The low levels of He₄H₆¹³⁺ as a tetrahedron with a larger concentric octahedron

Nuclei 1–4 (charge 2) are 0.8 from the origin along (1,1,1), (1,−1,−1), (−1,1,−1) and (−1,−1,1); nuclei 5–10 (charge 1) are 1.2 from the origin along ±x, ±y and ±z. They are held fixed. An electron in ℝ³, at distances r₁, …, r₁₀ from them, has H = −½Δ − 2/r₁ − 2/r₂ − 2/r₃ − 2/r₄ − 1/r₅ − … − 1/r₁₀ in atomic units. Which levels lie below −6.845, and in what order?

Bounds are rounded outwards (lower ones down, upper ones up). Gaps come from the printed bounds.

The point group Td makes the sites within {1–4} and {5–10} equivalent. Its 5 symmetry sectors are named here by a function that belongs to each, about the centroid, (s) being the invariant one; (x²−y²) is 2-fold, and (x,y,z) and (z(x²−y²)) are 3-fold. The second level of (s) is called 2(s). One s orbital on each of the 10 sites spans 2×(s), 2×(x,y,z) and (x²−y²), and the 30 p orbitals span 2×(s), 5×(x,y,z), 2×(x²−y²) and 3×(z(x²−y²)).

The table gives the distances Rᵢⱼ and, from their unrounded values, the potential of the other charges Zⱼ and ⟨H⟩ (rounded up) in each nucleus's own 1s orbital.
site | to 1–4 | to 5–10 | Σ Zⱼ/Rᵢⱼ | 1s energy
1 | 1.31 (×3) | 0.986 (×3), 1.79 (×3) | 9.32 | −11.0
5 | 0.986 (×2), 1.79 (×2) | 1.70 (×4), 2.4 | 9.07 | −8.04

By Birman–Schwinger, the levels below −(3.7)²/2 are as many as the eigenvalues above 3.7 of Σ ZᵢPᵢₙ/n, where Zᵢ is site i's charge and Pᵢₙ projects on its shell n of Sturmians (hydrogen orbitals with exponent 3.7) in the inner product of −½Δ + 6.845. Past shell N, replacing 1/n by 0 can only lower that count, and by 1/(N+1) only raise it. The larger count is finite once 14/(N+1) < 3.7, from N = 3 on. Interval arithmetic gives these numbers of levels in each sector, and of states in all:
N | (s) | (x,y,z) | (x²−y²) | others | states | time
2 | ≥1 | ≥0 | ≥0 | ≥0 | ≥1 | 5 ms
3 | 1–6 | 0–8 | 0–3 | 0–3 | 1–45 | 20 ms
4 | 1–3 | 1–3 | 0–1 | 0 | 4–14 | 20 ms
6 | 2 | 2 | 1 | 0 | 10 | 40 ms
So exactly 10 states, not counting spin, lie below −6.845.

Moving the exponent from 3.7 until a count changes encloses each level E.
level | N=4 (60 ms) | N=8 (0.2 s) | N=12 (1.1 s) | functions | last gap/(−E)
1(s) | [−13.0, −11.5] | [−12.660, −12.593] | [−12.644, −12.624] | 353 | 0.2%
2(s) | [−8.07, −5.69] | [−7.703, −7.665] | [−7.6956, −7.6895] | 353 | 0.08%
1(x,y,z) | [−11.2, −8.5] | [−10.57, −10.44] | [−10.534, −10.497] | 889 | 0.4%
2(x,y,z) | [−8.55, −5.07] | [−7.77, −7.66] | [−7.743, −7.715] | 889 | 0.4%
1(x²−y²) | [−8.44, −5.34] | [−7.900, −7.843] | [−7.888, −7.875] | 542 | 0.2%
Of 8 pairs of levels in different sectors, these columns order 5, 7 and 8. N = 12 proves 1(s) < 1(x,y,z) < 1(x²−y²) < 2(x,y,z) < 2(s).

The first excitation, to 1(x,y,z), costs between 2.09 and 2.15.

With all lengths times 0.5, N = 12 gives 1(s) in [−22.087, −22.076], 1(x,y,z) in [−15.745, −15.729], 1(x²−y²) in [−10.2218, −10.2142], 2(x,y,z) in [−9.7766, −9.7679] and 2(s) in [−10.9000, −10.8948]. So on the way 1(x²−y²) crosses 2(s) and 2(x,y,z) crosses 2(s).